The mean square radius and inner probability of a valence electron in Hellmann's pseudopotential, for l = 1

One particle moves in the 3D continuum with H = −½∇² + V, where V = −1/r + 3 exp(−r/2)/r. Its lowest state with angular momentum l = 1 is ψ, with energy E₀. Enclose the mean square radius ⟨r²⟩ and the inner probability P that r < 9, using trial functions that are r exp(−κr) times a polynomial of n terms. Bounds are rounded outwards. Widths are taken from the printed bounds; other table entries, intermediate steps and diagnostics use unrounded values.

The bound τ is rounded up, except where it multiplies another number. The table's energies E are rounded up too.

The core term is positive, so V ≥ −1/r, and the second l = 1 level is at least that Coulomb problem's, β = −1/18.

Take the radial trial function φ = (1 − 5r)g, with g = r exp(−3r/8). Averages over the density g²r² are [rᵏ exp(−μr)] = (81/8192)(k + 4)!/(3/4 + μ)^(k + 5). Hφ = hg, with h = 39/(4r) − 89/128 + 45r/128 + (3/r − 15) exp(−r/2). The squared norm is 1 − 200/3 + 4000/3 = 3803/3, while [(1 − 5r)h] = 117/64 − 6329/128 + 1225/48 − 375/4 + 729/10000 − 1458/625 + 2916/125 ≈ −94.7783 and [h²] ≈ 7.19103. So E ≈ −0.074766, which before rounding leaves the variance σ² ≈ 8.2706×10⁻⁵. By Temple and Eckart, φ's angle to ψ has tan θ ≤ τ = σ/(β − E) = 0.0090943/0.019210 ≈ 0.474.

A small angle alone does not bound an unbounded A. But expanding ⟨ψ|A|φ⟩ about either state shows that their means differ by at most τ(Δ + Δ_ψ), where Δ and Δ_ψ are the standard deviations of A in φ and ψ. For A = r², φ has ⟨A⟩ = 3451040/34227 ≈ 100.8 and ⟨A²⟩ ≈ 16256, so Δ = 78.03. The gap limits ψ's spread: Aψ's excited part has the energy ½⟨A′²⟩, so Δ_ψ² ≤ ⟨A′²⟩/(2(β − E)) = 104.1⟨r²⟩. The unknown X = ⟨r²⟩ then obeys X ≤ 137.8 + 4.830√X, so X ≤ 207.4. From below, A ≥ 0 is enough (Weinhold): ⟨A⟩ ≥ ⟨ψ|A|φ⟩²/100.8 ≥ (100.8 − 0.4734×78.03)²/(100.8(1 + τ²)) ≈ 33.06.

In φ, P = 1 − 423.14 exp(−27/4) ≈ 0.5046 = sin²(0.7900). A projector's angle changes by at most θ ≤ 0.4422, so P lies in [0.116, 0.890].

Each row takes the round κ with the least τ, in a range set by a numerical estimate of ⟨r⟩, with round coefficients up to n = 2 and Ritz vectors beyond, all evaluated in exact rationals. The times leave out the search:
n | κ | ms | E | σ | τ | ⟨r²⟩ in φ | in ψ | P in φ | in ψ
1 | 1/5 | 0.4 | −0.0682944 | 0.0324 | 2.55 | 187.5 | [0, 2100] | 0.2936 | [0.00, 1.00]
2 | 3/8 | 0.8 | −0.0747659 | 0.00909 | 0.474 | 100.8 | [33, 208] | 0.5046 | [0.116, 0.890]
3 | 1/2 | 2 | −0.0748677 | 0.00652 | 0.338 | 88.09 | [46, 151] | 0.5583 | [0.245, 0.848]
4 | 1/2 | 3 | −0.0749666 | 0.00413 | 0.213 | 92.69 | [63, 132] | 0.5329 | [0.326, 0.734]
6 | 2/5 | 4 | −0.0749908 | 0.000656 | 0.0338 | 94.16 | [89.4, 100.0] | 0.5327 | [0.498, 0.567]
8 | 3/5 | 8 | −0.0749917 | 0.000251 | 0.0130 | 94.15 | [92.3, 96.4] | 0.5326 | [0.519, 0.546]
12 | 5/8 | 17 | −0.0749917 | 1.13×10⁻⁵ | 0.000581 | 94.15 | [94.07, 94.26] | 0.5327 | [0.5320, 0.5333]

The last intervals are 0.20% and 0.24% of their middles wide. Finite differences (uncertified) give ⟨r²⟩ = 94.15 and P = 0.5327, and the rest of the spectrum from −0.0392, so β keeps 54% of the gap. The worked φ's true tan θ is 0.053, against 0.48. For ⟨r²⟩, the true Δ_ψ is 69.6, against the last row's bound of 98.5.